Two unequal rooms joined by two doors

The hard box 0 < x < 10, 0 < y < 7 has a thin hard wall at x = 7, open for 0 < y < 2 and 3 < y < 7. Bound the lowest levels of the continuum −∇².

Bounds, including those on the lowest level's shift, are rounded outwards (lower ones down, upper ones up). Gaps, percentages and the shift come from the printed numbers.

Without the wall, the first levels are 149π²/4900 = 0.3001 and 74π²/1225 = 0.5962. With the doors shut, the first is 2π²/49 = 0.40284. At energy E, the mode sin qy with q = mπ/7 has κ = √(q² − E), and with unit value at the wall and zero at both ends, its slope drops there by D = κ(coth 7κ + coth 3κ).

Weinstein's method lowers the levels by relaxing ψ = 0 on the wall to the single condition ∫gψ dy = 0. Take g = 7 on (2, 2.25), 4 on (2.25, 2.75) and 12 on (2.75, 3), so that G = ∫g sin qy dy = [7 cos(2q) − 3 cos(9q/4) + 8 cos(11q/4) − 12 cos(3q)]/q. At E = 0.362:

m | κ | D | G | G²/D ≤
1 | 0.400724i | −0.9907 | 6.106 | −37.63
2 | 0.6661 | 1.357 | 4.7917 | 16.92
3 | 1.2045 | 2.411 | −1.944 | 1.57
4 | 1.6914 | 3.383 | −5.647 | 9.43
5 | 2.162 | 4.324 | −2.411 | 1.35
6 | 2.6247 | 5.249 | 2.815 | 1.51
7 | 3.0834 | 6.167 | 3.572 | 2.07
8 | 3.5396 | 7.079 | 0.138 | 0.01
9 | 3.994 | 7.988 | −2.140 | 0.58
10 | 4.4475 | 8.895 | −0.812 | 0.08

The later terms add at most 3.23, for a total of at most −0.88. A negative total means that the constraint removes the one level below E, so λ₁ ≥ 0.362. From above, let ψ solve −∇²ψ = Eψ in each room. Across the doors it is piecewise linear, with 0 at the ends and 1 at 1, 2 at 1.5, 5 at 3.5 and 6 at 5. Its transform is F = [−sin(q) + 6 sin(3q/2) − 4 sin(2q) − 10 sin(3q) + 28/3 sin(7q/2) + 11/3 sin(5q)]/q². At E = 0.368:

m | κ | D | F | F²D ≤
1 | 0.40814i | −1.248 | 13.060 | −212.8
2 | 0.6616 | 1.349 | −8.372 | 94.6
3 | 1.202 | 2.406 | 1.529 | 5.7
4 | 1.6896 | 3.379 | 3.963 | 53.1
5 | 2.1604 | 4.321 | 0.636 | 1.8
6 | 2.6236 | 5.247 | −1.225 | 7.9
7 | 3.0825 | 6.165 | −1.554 | 14.9
8 | 3.539 | 7.078 | −0.039 | 0.1
9 | 3.9934 | 7.987 | 0.784 | 5.0
10 | 4.447 | 8.894 | −0.376 | 1.3

The later terms add at most 21.2, for a total of at most −7.2. This has the sign of ∫|∇ψ|² − Eψ², so λ₁ ≤ 0.368. With several functions of each kind the sums become matrices, whose negative eigenvalues count the levels. The first row below starts afresh, with a constant g on each piece of wall and a single hat function in each door, and later rows subdivide these, most finely near the wall's tips.

functions g, ψ | λ₁ | λ₂ | λ₃ | λ₄ | λ₁'s gap/shift | time
1, 2 | 0.360 to 0.376 | 0.709 to 0.766 | 0.977 to 0.995 | 1.101 to 1.111 | 41% | 0.1 s
4, 6 | 0.3626 to 0.3658 | 0.718 to 0.732 | 0.9798 to 0.9846 | 1.103 to 1.106 | 8.2% | 0.1 s
8, 13 | 0.36345 to 0.36414 | 0.7211 to 0.7238 | 0.9809 to 0.9819 | 1.103 to 1.104 | 1.8% | 0.2 s
18, 27 | 0.363711 to 0.363782 | 0.7220 to 0.7223 | 0.9812 to 0.9814 | 1.103 to 1.104 | 0.18% | 0.2 s

The shift of λ₁ from the shut room is 0.03905 to 0.03913, and the table divides by the first. That is 38% of what removing the wall would give, with 86% of it open.